Two qubits with XX coupling, and one mode with bond coupling

With Pauli matrices X, Y, Z and an untruncated oscillator a, in units of a's quantum,
H = 1.5(Z₁ + Z₂) − 0.5X₁X₂ + a†a + 0.5X₁X₂(a + a†).
Bound the ground energy E from below, by sums of squares and by constraints on the ground state's moments.

Bounds are rounded outwards (lower ones down, upper ones up). Gaps and percentages come from the printed numbers, unless stated otherwise.

H is real and commutes with Z₁Z₂ and the relabelling (2 → 1, 1 → 2). A Ritz state with up to 6 quanta gives E ≤ −3.08432466, which is S ≈ 0.0429 below the uncoupled level at −3.0414. Dropping the square A†A with A = 0.5X₁X₂ + a leaves −0.25 + 1.5(Z₁ + Z₂) − 0.5X₁X₂, so E ≥ −3.2914, a gap of 4.8 S.

Any other squares A†A may be dropped too, if what remains acts on the qubits alone. Letting A combine a, a† and qubit operators of the same symmetry gives −3.08478, closing 99.8% of that gap. No single further pair of terms, a symmetrized Pauli operator times a lowering and a raising operator, gains much.

Pruned and rounded, such a certificate is H = R + Σ Qᵢⱼvᵢ†vⱼ, with Q positive semidefinite and given by its lower triangle:
v = (X₁X₂, i(X₁Y₂ + Y₁X₂), Y₁Y₂, Z₁Z₂, a, a†),
Q = [0.723; −0.41, 0.365; −0.143, 0.34, 0.544; −0.118, 0.124, 0.132, 0.049; 0.391, −0.105, 0.104, 0.038, 0.968; 0.109, −0.105, −0.104, −0.038, 0, 0.032].
Expanding reproduces H's terms with oscillators, here up to adjoints and relabelling:
X₁X₂a: 0.391 + 0.109 = 0.5
a†a: 0.968 + 0.032 = 1
iX₁Y₂a: 0.105 − 0.105 = 0
Y₁Y₂a: 0.104 − 0.104 = 0
Z₁Z₂a: 0.038 − 0.038 = 0
What remains is R = −2.078 − 0.236(X₁X₂ + Y₁Y₂) − 1.016Z₁Z₂, whose lowest eigenvalue gives E ≥ −3.094. This short version closes 95% of the first gap.

Allowing every A that is linear in the oscillator is the same as minimizing ⟨H⟩ over moments of degree 2 with all ⟨A†A⟩ ≥ 0, and gives −3.0843337. An eigenstate also has ⟨[H, O]⟩ = 0, which that optimum violates. For example, with shares from unrounded bounds:
[H, Y₁Y₂a²] = Z₁Z₂a − 3i(X₁Y₂a² + Y₁X₂a²) − 2Y₁Y₂a² has the mean −6.4e-4. Imposed alone, it closes under 1% of what is left.
[H, X₁X₂a²] = −a − 2X₁X₂a² + 3i(X₁Y₂a² + Y₁X₂a²) has the mean 6.4e-4. Imposed alone, it closes under 1% of what is left.
A ground state has ⟨O†[H, O]⟩ ≥ 0 as well, since O cannot lower its energy. One case limits the fourth moment:
O = a²: ⟨X₁X₂a†²a + 2a†²a²⟩ ≤ 0.

In the table O runs over the products whose commutator fits the degree, and ⟨Oᵢ†[H, Oⱼ]⟩ is a positive matrix.
constraints | moments | lower bound | gap/S | time
degree 2: squares | 21 | −3.0843337 | 2.1e-4 | 10 ms
and [H, O] | 21 | −3.0843276 | 6.9e-5 | 20 ms
and O†[H, O] | 21 | −3.0843276 | 6.9e-5 | 40 ms
degree 4: squares alone | 50 | −3.0843337 | 2.1e-4 | 30 ms
and O†[H, O] for O = a² | 50 | −3.08432471 | 1.2e-6 | 40 ms
and [H, O] | 50 | −3.08432469 | 7.0e-7 | 40 ms
and O†[H, O] | 50 | −3.08432467* | 2.3e-7 | 0.1 s
*Proved, but the solver was too inaccurate to tell whether these constraints give more.
Squares of degree 4 alone gain nothing, as their quartic terms cannot cancel. The solver's residuals are bounded with the ground state's ‖aᵏψ‖ ≤ 0.5ᵏ, which follows from taking those powers for O. Maximizing ⟨H⟩ under the last row's constraints gives E ≤ −3.0843246 with no trial state.

With ⟨H⟩ held below the Ritz bound, the sixth row encloses these moments of the equal mixture of ground states:
moment | first row's optimum (uncertified) | proved
⟨Z₁⟩ | −0.972 | [−0.9719, −0.9718]
⟨X₁X₂⟩ | 0.188 | [0.1879, 0.1880]
⟨X₁X₂a⟩ | −0.090 | [−0.0899, −0.0898]
⟨a²⟩ | 0.045 | [0.0449, 0.0450]
⟨a†a⟩ | 0.015 | [0.0151, 0.0152]